22 spin-polarized electrons in a three-dimensional parabolic dot

N = 22 spin-polarized electrons have H = Σ½(pᵢ² + rᵢ²) + ΣV(rᵢⱼ) on ℝ³, in oscillator units, with V = 4/r for each of 231 pair distances r. This is Hooke's atom with ω = 1/16 in atomic units. E is the ground-state energy.

Bounds are rounded outwards (lower ones down, upper ones up), and the constants in the tangent bound in the safe direction. Gaps come from the printed numbers.

Filling shells gives 1 × 1.5 + 3 × 2.5 + 6 × 3.5 + 10 × 4.5 + 2 × 5.5 = 86 for V = 0, of which 84.5 is internal. Keeping fractions x of the internal kinetic energy and y of the trap leaves 84.5√(xy).

Tangent: convexity in r² gives 1/r ≥ 3/(2 × 4.65) − r²/(2 × 4.65³). Over 231 pairs that uses 22 × 4/4.65³ ≤ 0.87524 of the trap, so E ≥ 1.5 + 84.5√0.12476 + 1386/4.65, at least 329.41.

Pairs: give them 0.4 of the kinetic energy and 0.92 of the trap, as 0.8p²/22 + 0.92r²/44 + 4/r each. Its levels are certified to be at least 1.3635 in odd states. So E ≥ 1.5 + 84.5√(0.6 × 0.08) + 231 × 1.3635 ≥ 334.98. Giving them everything, as Hall and Post do, yields 333.65.

Onsager: centre a countercharge 22 on the centre of mass, ρ = 0, filling a ball of radius 4.65. Its potential is at least 33(1 − ρ²/64.8675)/4.65, and its self-energy is 290.4/4.65. Spreading each electron in a ball of radius 4.65/∛22 costs at most 0.9∛22/4.65. As field energy is positive, ΣV + 0.87523 × ½Σρᵢ² ≥ 4 × (93.677 − 11.931) up to rounding, so E ≥ 1.5 + 84.5√0.12477 + 326.984, at least 358.33.

From above, average the C(15, 2) determinants of least quanta at internal frequency Ω. By relative quanta q, with 1/r in units of √(Ω/2π):
q | pairs | ⟨1/r⟩ | product
1 | 1563/16 | 4/3 | 130.250
3 | 1495/16 | 1 | 93.438
5 | 593/16 | 5/6 | 30.885
7 | 45/16 | 35/48 | 2.051
The sum is 256.624, so the energy is 1.5 + 42.25(Ω + 1/Ω) + 409.513√Ω, and Ω = 0.32 gives E ≤ 378.71.

Relative to the shift 378.71 − 86, the gaps are 17% for the tangent, 15% for pairs and 7.0% for Onsager, so 358.33 ≤ E ≤ 378.71.

For other N:
N | free | tangent point | tangent bound | radius | Onsager | Ω | upper
11 | 34.5 | 3.8 | 103.03 | 3.8 | 107.64 | 0.41 | 116.18
21 | 80.5 | 4.6 | 304.65 | 4.55 | 330.57 | 0.33 | 349.68
23 | 91.5 | 4.75 | 354.94 | 4.7 | 386.96 | 0.32 | 408.55
44 | 216 | 5.8 | 1047.25 | 5.75 | 1174.78 | 0.26 | 1222.07